Choosing N-representability conditions beyond P, Q and G: 12 electrons in 8 orbitals of performic acid with its O4–H6 bond stretched to 1.65 Å

Performic acid (CH₂O₃, SMILES O=COO, with its heavy atoms numbered from the left), with its O4–H6 bond stretched from 0.99 to 1.65 Å. Bond lengths in Å: O3–O4 1.40. We keep 12 electrons in 8 localized RHF/6-31G* orbitals, and freeze the other 20. Filled in the mean field: 1 = σ(O4–H6), 2 = σ(O3–O4), 3 = s(O4), 4 = sp(O3), 5 = p(O3), 6 = p(O4). Empty: 7 = σ*(O3–O4), 8 = σ*(O4–H6).

H = Σ h_pq E_pq + ½ Σ (pq|rs)(E_pq E_rs − δ_qr E_ps), where E_pq = a_p†a_q + b_p†b_q, and a and b annihilate up and down electrons. Our bounds are for this finite model, defined by these rounded integrals, with h_pq = h_qp, (pq|rs) = (qp|rs) = (rs|pq) and all others zero. Repulsion integrals under 15 were replaced by their mean field. All energies are in millihartree.
h11 = −5657, h22 = −6939, h33 = −6624, h44 = −5983, h55 = −5602, h66 = −6223, h77 = −6279, h88 = −3975, h12 = −141, h13 = −240, h14 = 85, h17 = 24, h18 = −1251, h23 = −344, h24 = −304, h27 = 194, h28 = 135, h34 = −33, h37 = 310, h38 = −40, h47 = −299, h48 = −175, h56 = −90, h78 = −15
(11|11) = 654, (11|22) = 477, (11|33) = 605, (11|44) = 284, (11|55) = 300, (11|66) = 610, (11|77) = 526, (11|88) = 499, (22|22) = 775, (22|33) = 523, (22|44) = 573, (22|55) = 577, (22|66) = 550, (22|77) = 711, (22|88) = 338, (33|33) = 860, (33|44) = 305, (33|55) = 306, (33|66) = 752, (33|77) = 615, (33|88) = 406, (44|44) = 902, (44|55) = 690, (44|66) = 318, (44|77) = 539, (44|88) = 233, (55|55) = 721, (55|66) = 330, (55|77) = 527, (55|88) = 247, (66|66) = 790, (66|77) = 615, (66|88) = 409, (77|77) = 728, (77|88) = 364, (88|88) = 570
(12|12) = 21, (13|13) = 77, (16|16) = 38, (17|17) = 26, (18|18) = 155, (23|23) = 37, (24|24) = 39, (25|25) = 33, (26|26) = 26, (27|27) = 218, (36|36) = 138, (37|37) = 78, (38|38) = 35, (45|45) = 87, (47|47) = 43, (57|57) = 22, (67|67) = 31
(11|12) = 18, (11|13) = 61, (11|18) = 120, (11|27) = −135, (11|38) = 34, (11|47) = 33, (22|12) = 27, (22|14) = −18, (22|17) = −22, (22|18) = 124, (22|23) = 48, (22|24) = 47, (22|27) = 43, (22|28) = −18, (22|37) = −84, (22|47) = 53, (22|48) = 19, (33|13) = −33, (33|17) = 19, (33|18) = 197, (33|24) = 16, (33|27) = −183, (33|28) = −23, (33|37) = 40, (33|38) = −28, (33|47) = 39, (33|78) = 28, (44|18) = 50, (44|24) = 15, (44|27) = 185, (44|28) = −20, (44|37) = −58, (44|48) = 61, (55|18) = 45, (55|24) = 17, (55|27) = 170, (55|28) = −16, (55|37) = −57, (55|48) = 38, (66|13) = 19, (66|18) = 185, (66|23) = 30, (66|27) = −172, (66|47) = 41, (77|12) = 19, (77|18) = 153, (77|23) = 33, (77|24) = 29, (77|27) = −26, (77|28) = −18, (77|37) = −55, (77|47) = 43, (77|48) = 18, (88|13) = 33, (88|18) = −50, (88|27) = −70, (88|28) = 17, (88|38) = 30, (88|47) = 18, (88|48) = −25
(12|17) = −21, (13|37) = 19, (13|38) = 51, (16|36) = 28, (16|68) = 20, (17|78) = 16, (18|27) = −64, (23|27) = −25, (23|37) = −48, (24|27) = 17, (24|47) = 38, (25|45) = 23, (25|57) = 25, (26|36) = 27, (26|67) = −26, (27|48) = 20, (36|67) = −23, (37|38) = 16, (45|57) = 16

How cheaply can we bound the energy E of the lowest singlet to within 0.5? The variational 2-RDM (two-electron reduced density matrix) lower bound, or bootstrap, is a semidefinite program. Its unknowns are the one- and two-body moments (expectation values), and it minimizes ⟨H⟩ under conditions that the true state meets. The moments that it finds, the minimizer, need not be those of any state. They can be taken real, and averaged over spin rotations and the changes of orbitals' signs that leave H unchanged. We start with the sum rules ⟨N⟩ = 12, ⟨E_pq N⟩ = 12⟨E_pq⟩ and ⟨S²⟩ = 0, and with ⟨O†O⟩ ≥ 0 for every O that removes two electrons (the P condition), adds two (Q) or moves one (G). At each step we try further conditions, going on to larger ones, up to a limit, if none gains much. We shortlist them by their results, and from that list keep the cheapest that meets the target, or else the cheapest that gains at least three quarters as much as the best.

For orbital 1, say, α1 = a1†a1, β1 = b1†b1, α1′ = 1 − α1, n1 = E11, m1 = 2 − n1, S1 is its spin, and z1, s1 and d1 project on zero, single and double occupation. A configuration lists the number of electrons in each orbital. The upper bound comes from a truncated configuration-interaction (CI) trial state, here multireference CISD (up to two electrons moved from 22222200, 02222202 or 20222220), at −41623.20. Its main configurations, with their weights rounded down, are 22222200 91.0%, 02222202 3.9%, 20222220 1.6%, 12222201 1.4%, 11222211 0.42%, 12122202 0.17%. We build several such states with the help of full CI, which is affordable here, and pick one with a small error. Full CI also guides the search, by showing how much is left to gain. Numbers are computed in floating point unless they are called proved. Proved bounds are rounded outwards. Unproved energies and gains can be off by 1 in their last digit, as we round them so that they add up. Working uses the printed numbers, an expectation value given without working uses the unrounded moments, and a 0 may be a small number rounded.

Step 1. P, Q and G give −41627.04, which leaves a gap of 3.84. We show a few of the moments, rounded, in units of 10⁻⁴. We mostly pick ones that differ a lot from the trial state's, or that a test below depends on.
moment | meaning | trial state | minimizer
d7 | σ*(O3–O4) doubly occupied | 223 | 254
m1n7 | holes in σ(O4–H6) times electrons in σ*(O3–O4) | 122 | 417
n7n8 | electrons in σ*(O3–O4) times electrons in σ*(O4–H6) | 122 | 497
S1·S7 | spin correlation of σ(O4–H6) and σ*(O3–O4) | 1 | 24
E81 | an electron from σ(O4–H6) to σ*(O4–H6) | −1311 | −1309
E71E87 | electrons from σ(O4–H6) to σ*(O3–O4) and from σ*(O3–O4) to σ*(O4–H6) | 31 | −31
E81E72 | electrons from σ(O4–H6) to σ*(O4–H6) and from σ(O3–O4) to σ*(O3–O4) | 1225 | 1458
Against the trial state, the minimizer changes the terms of H that move no electrons by +8.4. Among the others, it saves most on moving two electrons from σ(O4–H6) and σ(O3–O4) to σ*(O3–O4) and σ*(O4–H6) (−3.0), then an electron from σ(O4–H6) to σ*(O4–H6) (−1.8), then a pair from σ(O4–H6) to σ*(O3–O4) (−1.1).
With K = n7 + n8 electrons excited, ⟨K(K − 1)⟩/⟨K⟩ would be 1 for double excitations alone. It is 0.97 in the trial state and 1.36 in the minimizer, whose excitations come in larger bunches.

Erdahl's T1 condition is ⟨O†O + OO†⟩ ≥ 0 for any sum O of products of three annihilators. The three-body terms cancel. T2 is like T1, but for products of a creator followed by two annihilators. The negative eigenvalues of the whole T1 matrix, over spin orbitals, add up to −618 in those units, with most weight on products of the orbitals 127 (11%), 178 (10%), 188 (10%) and 128 (8%). Those of T2 add up to −4656, led by 8†27 (5%), 7†18 (4%), 7†78 (4%) and 1†18 (4%).

To find the numbered tests, we scan thousands of simple inequalities at the minimizer, and pick a few that it breaks, favouring short ones with a large estimated gain.

(1) The spin of σ(O4–H6) can couple to σ*(O3–O4) only while that holds one electron, and S1·S7 is −¾ in a singlet and ¼ in a triplet. So S1·S7 ≤ ¼ s7.
⟨¼ s7 − S1·S7⟩ = ¼(65) − 24 = −7.75, which is impossible. The trial state gives 16.7.

(2) This tests the amplitude for moving two electrons from σ(O4–H6) and σ*(O3–O4) to σ(O3–O4) and σ*(O4–H6) with the T2 operators u = b7†b1a7, v = b7†a7b8 and w = b7†a2b8, writing (u,v) for ⟨u†v + vu†⟩.
(u,u) = ⟨β1α7β7′ + β1′α7′β7⟩ = ⟨½ n7 − d7 − ⅔ S1·S7⟩ = ½(573) − 254 − ⅔(24) = 16.5
(v,v) = ⟨α7β7′β8 + α7′β7β8′⟩ = ⟨½ n7 − d7 − ⅔ S7·S8⟩ = ½(573) − 254 − ⅔(−24) = 48.5
(w,w) = ⟨α2β7′β8 + α2′β7β8′⟩ = ⟨½ n8 + ¼ m2n7 − ¼ m2n8 − ¼ n7n8 + ⅓ S2·S7 − ⅓ S2·S8 − ⅓ S7·S8⟩ = ½(1225) + ¼(885) − ¼(383) − ¼(497) + ⅓(−44) − ⅓(4) − ⅓(−24) ≈ 606
(u,v) = ⟨−b8†b1α7 + b8†b1β7⟩ = ⟨−⅙ E81n7 − ⅓ E71E87⟩ = −⅙(−68) − ⅓(−31) ≈ 21.7
(u,w) = ⟨−a2†b8†b1a7⟩ = ⟨−⅙ E21E87 − ⅓ E81E27⟩ = −⅙(337) − ⅓(−458) = 96.5
(v,w) = ⟨−a7†a2β7 + a7†a2β8⟩ = ⟨−½ E72n7 + ⅓ E72n8 + ⅙ E82E78⟩ = −½(87) + ⅓(−188) + ⅙(38) ≈ −100
For O = 4u − 3v − w, (O,O) = 16(16.5) + 9(48.5) + 606 − 24(21.7) − 8(96.5) + 6(−100) ≈ −586, which is impossible. The trial state gives 349. Mixing in 586/935 ≈ 63% of the trial state would repair it, so alone it can close at most that much of the gap.

Braces limit O to some orbitals. Three sets in braces give the orbitals for each of O's three factors. Doublet or quartet limits O to that spin. We can ask that a few orbitals have a positive reduced density matrix, with only the electron numbers and spins that the other orbitals can complete. Its higher moments are new unknowns, shared with any other condition on those orbitals.
A condition's cost is its number of Lagrange multipliers: one for an equation or inequality, and r(r + 1)/2 for each spin block with r rows, which makes 6304 for P, Q and G. Its least eigenvalue is that of its matrix at the current minimizer, in the moments' units, with a row for each distinct product of operators. Its gain is the rise in the bound when we add it and solve again. A density matrix has a row for each allowed state. Higher moments are chosen to make the least eigenvalue as large as possible, even where kept conditions share them.
To search for good orbitals for a type of condition, we estimate the gains of many choices, solve with up to three of the most promising, and list the best. Other candidates may just take the orbitals of a numbered test. In all we solve with 11 conditions, and list 7.
condition | cost | least eigenvalue | gain
(2) alone | 1 | – | 0.13
density matrix of {1,7} | 15 | −4.8 | 0.02
(1) for every choice of orbitals | 56 | – | 0.01
T1 on {1,2,7,8} | 220 | −47 | 0.37
T1 on {1,8}{1,2,7,8}{2,3,7,8} | 510 | −57 | 0.65
quartet T2 on {1,2,3,4,7,8}†{1,7,8}{2,7,8} | 666 | −69 | 1.01
doublet T1 on {1,8}{2,7,8}{1,2,3,4,7} | 820 | −63 | 0.83
We keep quartet T2 on {1,2,3,4,7,8}†{1,7,8}{2,7,8}, and the gap falls to 2.83.

Step 2.
moment | meaning | trial state | minimizer
n8 | electrons in σ*(O4–H6) | 1123 | 1224
z6 | p(O4) empty | 6 | 13
n7n8 | electrons in σ*(O3–O4) times electrons in σ*(O4–H6) | 122 | 283
S6·S8 | spin correlation of p(O4) and σ*(O4–H6) | 0 | −20
E81E72 | electrons from σ(O4–H6) to σ*(O4–H6) and from σ(O3–O4) to σ*(O3–O4) | 1225 | 1354
⟨K(K − 1)⟩/⟨K⟩ is 1.11, against 0.97 in the trial state.

The negative eigenvalues of T1 add up to −166, led by 188 (15%), 277 (13%), 488 (10%) and 377 (7%). Those of T2 add up to −1875, led by 1†18 (4%), 8†27 (3%), 7†27 (3%) and 7†18 (2%).

(3) This tests the amplitude for moving an electron from σ(O4–H6) to σ*(O4–H6) with the T2 operators u = b6†a6a8 and v = b6†a1a6.
(u,u) = ⟨α6β6′α8 + α6′β6α8′⟩ = ⟨½ m6 − z6 + ⅔ S6·S8⟩ = ½(47) − 13 + ⅔(−20) ≈ −2.8, which is already impossible
(v,v) = ⟨α1α6β6′ + α1′α6′β6⟩ = ⟨½ m6 − z6 + ⅔ S1·S6⟩ = ½(47) − 13 + ⅔(−1) ≈ 9.8
(u,v) = ⟨a8†a1α6′ − a8†a1β6′⟩ = ⟨−⅙ E81m6 + ⅓ E86E61⟩ = −⅙(9) + ⅓(−13) ≈ −5.8
For O = 2u + v, (O,O) = 4(−2.8) + 9.8 + 4(−5.8) = −24.6, which is impossible. The trial state gives 1.1.

(4) An odd number of electrons in σ*(O4–H6) leaves a net spin. With Y = n8 − 1 and T = 2 S6 + S8, Y + 2Tz is odd, so its square is at least 1, and averaging over rotations gives 3Y² + 4T² ≥ 3.
⟨Y²⟩ = ⟨1 − n8 + 2 d8⟩ = 10000 − 1224 + 2(466) = 9708
⟨T²⟩ = ⟨3 s6 + ¾ s8 + 4 S6·S8⟩ = 3(21) + ¾(291) + 4(−20) ≈ 201
⟨3Y² + 4T² − 3⟩ = 3(9708) + 4(201) − 30000 = −72, which is impossible. The trial state gives 5.3.

We solve with 16 conditions, and list 11.
condition | cost | least eigenvalue | gain
(4) alone | 1 | – | 0.01
(4) for every choice of orbitals | 56 | – | 0.01
T1 on {1,3,4,8} | 220 | −7.8 | 0.09
T2 on {1,6,8} | 423 | −5.4 | 0.07
T1 on {1,2,8}{1,2,8}{2,3,4,7,8} | 685 | −9.2 | 0.09
T2 on {1,2,3,7}†{1,3,8}{1,3,8} | 744 | −8.7 | 0.09
doublet T1 on {1,7}{1,2,8}{2,3,4,7,8} | 820 | −11 | 0.12
quartet T2 on {1,2,3,8}†{1,3,7,8}{2,3,7,8} | 820 | −9.2 | 0.23
T1 on {1,2,3,4,8} | 875 | −11 | 0.20
quartet T2 on {1,2,3,4,7,8}†{1,3,7,8}{2,3,7,8} | 1830 | −11 | 0.51
T1 on {1,4,7}{1,2,3,4,8}{2,3,4,7,8} | 2143 | −14 | 0.34
We keep quartet T2 on {1,2,3,4,7,8}†{1,3,7,8}{2,3,7,8}, and the gap falls to 2.32.

Step 3.
moment | meaning | trial state | minimizer
z6 | p(O4) empty | 6 | 14
n7n8 | electrons in σ*(O3–O4) times electrons in σ*(O4–H6) | 122 | 265
S6·S8 | spin correlation of p(O4) and σ*(O4–H6) | 0 | −23
E81 | an electron from σ(O4–H6) to σ*(O4–H6) | −1311 | −1312
E81E72 | electrons from σ(O4–H6) to σ*(O4–H6) and from σ(O3–O4) to σ*(O3–O4) | 1225 | 1330

The negative eigenvalues of T1 add up to −121, led by 188 (16%), 488 (13%), 277 (13%) and 677 (11%). Those of T2 add up to −1330, led by 1†18 (3%), 7†27 (3%), 1†48 (3%) and 8†18 (2%).

(5) This tests the amplitude for moving an electron from σ(O4–H6) to σ*(O4–H6) with the T2 operators u = b6†a6a8, v = b6†a1a6 and w = b6†a4a6.
(u,u) = ⟨α6β6′α8 + α6′β6α8′⟩ = ⟨½ m6 − z6 + ⅔ S6·S8⟩ = ½(52) − 14 + ⅔(−23) ≈ −3.3, which is already impossible
(v,v) = ⟨α1α6β6′ + α1′α6′β6⟩ = ⟨½ m6 − z6 + ⅔ S1·S6⟩ = ½(52) − 14 + ⅔(−2) ≈ 10.7
(w,w) = ⟨α4α6β6′ + α4′α6′β6⟩ = ⟨½ m6 − z6 + ⅔ S4·S6⟩ = ½(52) − 14 + ⅔(4) ≈ 14.7
(u,v) = ⟨a8†a1α6′ − a8†a1β6′⟩ = ⟨−⅙ E81m6 + ⅓ E86E61⟩ = −⅙(13) + ⅓(−14) ≈ −6.8
(u,w) = ⟨a8†a4α6′ − a8†a4β6′⟩ = ⟨−⅙ E84m6 + ⅓ E86E64⟩ = −⅙(−7) + ⅓(−11) = −2.5
(v,w) = ⟨−a4†a1α6′ + a4†a1β6′⟩ = ⟨⅙ E41m6 − ⅓ E46E61⟩ = ⅙(−9) − ⅓(−7) ≈ 0.8
For O = 5u + 2v + w, (O,O) = 25(−3.3) + 4(10.7) + 14.7 + 20(−6.8) + 10(−2.5) + 4(0.8) ≈ −183, which is impossible. The trial state gives 6.7.

We solve with 14 conditions, and list 10.
condition | cost | least eigenvalue | gain
(5) with any coefficients | 6 | −6.0 | 0.11
quartet T2 on {6}†{5,6,8}{1,3,4,6} | 66 | −6.4 | 0.12
density matrix of {1,4,6,8} | 507 | −0.43 | 0.17
density matrices of {1,2,7,8} and {1,4,6,8} | 1014 | −0.90 | 0.46
T1 on {1,4,7}{1,2,3,7,8}{2,3,4,7,8} | 2143 | −12 | 0.25
T2 on {1,2,3,4,7,8}†{8}{1,2,3,4,7,8} | 2676 | −12 | 0.24
T1 on {1,2,3,4,6,8} | 2695 | −10 | 0.20
T1 on {1,2,3,4,6,7,8} | 6958 | −13 | 0.36
quartet T2 on {1,2,3,4,6,7,8}†{1,4,5,6,7,8}{2,4,5,6,7,8} | 10878 | −12 | 0.40
T2 on {1,2,3,4,7,8}†{1,2,4,7,8}{1,2,4,7,8} | 13155 | −19 | 0.51
We keep the density matrices of {1,2,7,8} and {1,4,6,8}, and the gap falls to 1.86.

Step 4.
moment | meaning | trial state | minimizer
m6 | holes in p(O4) | 13 | 39
n8 | electrons in σ*(O4–H6) | 1123 | 1193
n7n8 | electrons in σ*(O3–O4) times electrons in σ*(O4–H6) | 122 | 211
E81 | an electron from σ(O4–H6) to σ*(O4–H6) | −1311 | −1317
E81E72 | electrons from σ(O4–H6) to σ*(O4–H6) and from σ(O3–O4) to σ*(O3–O4) | 1225 | 1314
Against the trial state, the minimizer changes the terms of H that move no electrons by +5.38. Among the others, it saves most on moving two electrons from σ(O4–H6) and σ(O3–O4) to σ*(O3–O4) and σ*(O4–H6) (−1.15), then an electron from σ(O4–H6) to σ*(O4–H6) (−1.02), then an electron from σ(O3–O4) to σ*(O3–O4) (−0.58).

The negative eigenvalues of T1 add up to −79, led by 277 (17%), 488 (14%), 188 (11%) and 377 (9%). Those of T2 add up to −823, led by 7†27 (3%), 1†18 (3%), 2†27 (2%) and 1†48 (2%).

T2′ extends T2 by letting each of its two squares add its own single annihilators, on any of the same orbitals, to O.
We solve with 7 conditions, and list 6.
condition | cost | least eigenvalue | gain
T1 on {1,2,3,4,6,7,8} | 6958 | −7.3 | 0.20
T1 on {1,2,3,6,7,8}{1,2,3,6,7,8}{2,3,4,5,6,7,8} | 11428 | −6.3 | 0.17
T2 on {1,2,3,4,7,8}†{1,2,4,7,8}{1,2,4,7,8} | 13155 | −7.0 | 0.19
all of T1 | 15792 | −9.4 | 0.38
quartet T2 | 25200 | −9.4 | 0.57
T2′ on {1,2,3,4,7,8} | 30201 | −22 | 1.04
We keep T2′ on {1,2,3,4,7,8}, and the gap falls to 0.82.

Step 5.
moment | meaning | trial state | minimizer
m6 | holes in p(O4) | 13 | 36
n8 | electrons in σ*(O4–H6) | 1123 | 1165
m6n8 | holes in p(O4) times electrons in σ*(O4–H6) | 2 | 29
E81 | an electron from σ(O4–H6) to σ*(O4–H6) | −1311 | −1317
E76² | a pair from p(O4) to σ*(O3–O4) | −468 | −642

The negative eigenvalues of T1 add up to −33, led by 277 (31%), 588 (16%), 188 (14%) and 377 (11%). Those of T2 add up to −184, led by 6†57 (4%), 3†58 (4%), 6†58 (4%) and 5†16 (3%).

condition | cost | least eigenvalue | gain
quartet T2 on {2,3,5,6,7,8}†{1,3,4,5,6,7,8}{2,3,4,5,6,7,8} | 14196 | −2.4 | 0.08
all of T1 | 15792 | −6.1 | 0.19
quartet T2 | 25200 | −2.4 | 0.10
T2 on {1,2,3,5,6}†{1,2,3,5,6}{1,2,3,5,7,8} | 29360 | −2.1 | 0.04
We keep all of T1, and the gap falls to 0.63.

Step 6. The unit is now 10⁻⁵.
moment | meaning | trial state | minimizer
m5 | holes in p(O3) | 39 | 107
m6 | holes in p(O4) | 125 | 225
E65 | an electron from p(O3) to p(O4) | 35 | 87
E81 | an electron from σ(O4–H6) to σ*(O4–H6) | −13105 | −13274
E65² | a pair from p(O3) to p(O4) | 63 | 104

The negative eigenvalues of T2 add up to −1170, led by 5†16 (4%), 6†58 (4%), 3†58 (4%) and 6†57 (3%).

(6) This tests the amplitude for moving a pair from p(O3) to p(O4) with the T2 operators u = b5†a1a5, v = b5†a5a8, w = b5†a6a8 and x = b6†a5a8.
(u,u) = ⟨α1α5β5′ + α1′α5′β5⟩ = ⟨½ m5 − z5 + ⅔ S1·S5⟩ = 18
(v,v) = ⟨α5β5′α8 + α5′β5α8′⟩ = ⟨½ m5 − z5 + ⅔ S5·S8⟩ = 8
(w,w) = ⟨β5′α6α8 + β5α6′α8′⟩ = ⟨½ m6 − ¼ m5m6 + ¼ m5n8 − ¼ m6n8 + ⅓ S5·S6 + ⅓ S5·S8 + ⅓ S6·S8⟩ = 78
(x,x) = ⟨α5β6′α8 + α5′β6α8′⟩ = ⟨½ m5 − ¼ m5m6 − ¼ m5n8 + ¼ m6n8 + ⅓ S5·S6 + ⅓ S5·S8 + ⅓ S6·S8⟩ = 41
(u,v) = ⟨a8†a1α5′ − a8†a1β5′⟩ = ⟨−⅙ E81m5 + ⅓ E85E51⟩ = 2
(u,w) = ⟨a6†a8†a5a1⟩ = ⟨⅙ E61E85 − ⅙ E81E65⟩ = 19
(u,x) = ⟨a8†b5†b6a1⟩ = ⟨⅙ E51E86 + ⅓ E81E56⟩ = 6
(v,w) = ⟨−a6†a5 + a6†a5β5′ + a6†a5α8⟩ = ⟨−½ E65 + ½ E65m5 + ⅙ E65n8 − ⅙ E85E68⟩ = −21
(v,x) = ⟨b6†b5α5′ − b6†b5α8⟩ = ⟨½ E65m5 − ⅓ E65n8 − ⅙ E85E68⟩ = 9
(w,x) = ⟨−a6†b6†b5a5⟩ = ⟨−½ E65²⟩ = −52
For O = u − v − w − x, (O,O) = 18 + 8 + 78 + 41 − 2(2) − 2(19) − 2(6) + 2(−21) + 2(9) + 2(−52) = −37, which is impossible. The trial state gives 8.3.

condition | cost | least eigenvalue | gain
T2 on {5,6}†{1,8}{5,6} | 172 | −14 | 0.01
T2 on {1,5,6,8} | 2380 | −17 | 0.02
quartet T2 | 25200 | −19 | 0.06
T2′ on {1,2,3,4,6,7,8} | 74781 | −24 | 0.21
T2′ on {1,2,3,4,5,6,7,8}†{1,2,5,7,8}{1,2,3,4,5,8} | 80776 | −19 | 0.09
We keep T2′ on {1,2,3,4,6,7,8}, and the gap falls to 0.42.

These six additions cost 124284, and meet the target. Leaving out each addition in turn would lose 0.00, 0.00, 0.00, 0.00, 0.01 and 0.21. So T2′ on {1,2,3,4,7,8}, the costliest that the target can spare, could now be dropped, which would save 30201 and leave a gap of 0.42. For comparison, P, Q and G would leave 2.14 with all of T1 at a cost of 15792, or 0.39 with all of T2′ at a cost of 164856.

For the conditions that we kept, the Lagrange multipliers write H as a constant plus terms with nonnegative expectation values (a sum-of-squares certificate, too long to print). Rounding them and the trial state, checking in exact arithmetic and rounding the result outwards proves −41623.63 ≤ E ≤ −41623.20.
Evaluating the certificate in the trial state shows where the remaining gap is, rounded so as to add up: 0.06 in Q, 0.01 in G, 0.01 in the density matrices of {1,2,7,8} and {1,4,6,8}, 0.01 in all of T1 and 0.33 in T2′ on {1,2,3,4,6,7,8}. The other conditions have under 0.01 each. Full CI gives −41623.44, so 0.24 of the gap is the trial state's own error.